Do 4dπ and 4fπ cross in OH⁸⁺?

An electron in ℝ³ has H = −½Δ − 8/r_A − 1/r_B in atomic units, with A and B fixed R apart. In ξ = (r_A+r_B)/R and η = (r_B−r_A)/R, the level 4dπ has axial angular momentum m = 1, one node in ξ and one node in η, and 4fπ has m = 1, no node in ξ and 2 nodes in η (the names are those of the united atom). Are their energies E(R) ever equal?

Bounds are rounded outwards (lower ones down, upper ones up). The column "apart by at least" and the percentage come from the printed bounds.

4dπ starts from charge 9's 4d as −81/32 − 0.09643R². 3pπ and 4dπ never cross, so at large R they end at −32/9 (n = 3 on A) and −2 (n = 4 on A), 4dπ with parabolic numbers n₁ = 1, n₂ = 1. There it is about −2 − 1/R.
4fπ starts from charge 9's 4f as −81/32 − 0.04821R². 2pπ, 3dπ and 4fπ never cross, so at large R they end at −8 (n = 2 on A), −32/9 (n = 3 on A) and −2 (n = 4 on A), 4fπ with parabolic numbers n₁ = 0, n₂ = 2. There it is about −2 − 1/R − 3/(2R²).
These series put 4dπ lower at small R and 4fπ lower at large R.

With E = −2p²/R², 2r_Ar_B(H−E) is the sum of X = −∂(ξ²−1)∂ + 1/(ξ²−1) + p²(ξ²−1) − 9Rξ on ξ > 1 and Y = −∂(1−η²)∂ + 1/(1−η²) + p²(1−η²) − 7Rη on |η| < 1. 4dπ pairs X's second eigenvalue α with Y's second β, and 4fπ the lowest with the third. As α + β grows with p and vanishes at the level, a level is above a trial energy exactly when its α + β > 0 there. On Laguerre and Legendre series, X and Y are diagonal plus a sum of squares. Dropping the squares beyond a cut gives exact floors under α and β, and zeroing the coefficients beyond it gives ceilings.
At R = 0.4 and p = 0.45075, 4dπ has α ≤ −6.2009 and β ≤ 6.1983, so α + β ≤ −0.0026; 4fπ has α ≥ −12.170 and β ≥ 12.173, so α + β ≥ 0.003. So 4dπ < −2(0.45075/0.4)² < 4fπ.
At R = 0.6 and p = 0.677, 4dπ has α ≥ −6.40 and β ≥ 6.42, so α + β ≥ 0.02; 4fπ has α ≤ −12.400 and β ≤ 12.391, so α + β ≤ −0.009. So 4fπ < −2(0.677/0.6)² < 4dπ.
Hence they cross between 0.4 and 0.6. At 0.6, cuts at N Laguerre and L Legendre terms give:
N | L | 4fπ | 4dπ | apart by at least | time
3 | 4 | [−2.627, −2.542] | [−2.592, −2.522] | overlap | 6 ms
4 | 6 | [−2.54826, −2.54817] | [−2.53995, −2.53957] | 0.00822 | 6 ms

Bisecting [0.4, 0.6], with cuts that enclose each level to 1/30 of their difference before rounding:
R | 4dπ | 4fπ | lower | N, L (each the larger of the two levels')
0.5 | [−2.5414, −2.5412] | [−2.5432, −2.5431] | 4fπ | 5, 6
0.45 | [−2.54111, −2.54110] | [−2.54092, −2.54091] | 4dπ | 7, 7
0.48 | [−2.54130, −2.54129] | [−2.54224, −2.54222] | 4fπ | 6, 6
0.46 | [−2.54119, −2.54118] | [−2.54135, −2.54134] | 4fπ | 7, 7
0.455 | [−2.541149, −2.541147] | [−2.541130, −2.541129] | 4dπ | 9, 7
0.458 | [−2.541174, −2.541171] | [−2.541259, −2.541258] | 4fπ | 7, 7
0.456 | [−2.541157, −2.541156] | [−2.541173, −2.541172] | 4fπ | 9, 7
A crossing lies in [0.455, 0.456], a range of 0.22%. The product RE falls as R grows, by the virial theorem, so the energy there is between 0.456×(−2.5412)/0.455 ≥ −2.547 and 0.455×(−2.5411)/0.456 ≤ −2.535, using long cuts for 4dπ's floor at 0.456 and its ceiling at 0.455.

There, uncertified, 4dπ has kinetic energy 2.545, ⟨ξ⟩ = 5.04 and ⟨η⟩ = −0.05 in its eigenfunctions of X and Y, and 4fπ has 2.561, 6.81 and −0.05, so the slopes differ by 0.016/0.455 ≈ 0.035. Both have m = 1, yet the non-crossing rule fails, because α is a further conserved quantity: about −6.25 for 4dπ and −12.2 for 4fπ.

Since RE falls, on a stretch [x, y] the difference 4dπ − 4fπ is at least (y × 4dπ's floor at y − x × 4fπ's ceiling at x)/y:
on [1.164, 1.2], (1.164×2.58 − 1.2×2.49)/1.2 ≥ 0.0126;
on [1.131, 1.164], (1.131×2.581 − 1.164×2.489)/1.164 ≥ 0.0188;
on [1.101, 1.131], (1.101×2.58 − 1.131×2.494)/1.131 ≥ 0.0175;
on [1.074, 1.101], (1.074×2.578 − 1.101×2.498)/1.101 ≥ 0.0167;
on [1.049, 1.074], (1.049×2.576 − 1.074×2.501)/1.074 ≥ 0.0150;
on [1.026, 1.049], (1.026×2.575 − 1.049×2.504)/1.049 ≥ 0.0145;
on [1.005, 1.026], (1.005×2.573 − 1.026×2.507)/1.026 ≥ 0.0133;
on [0.6, 0.6011], (0.6×2.5481 − 0.6011×2.5399)/0.6011 ≥ 0.00353.
With 75 more such stretches, not shown, that excludes a crossing from 0.6 to 1.2.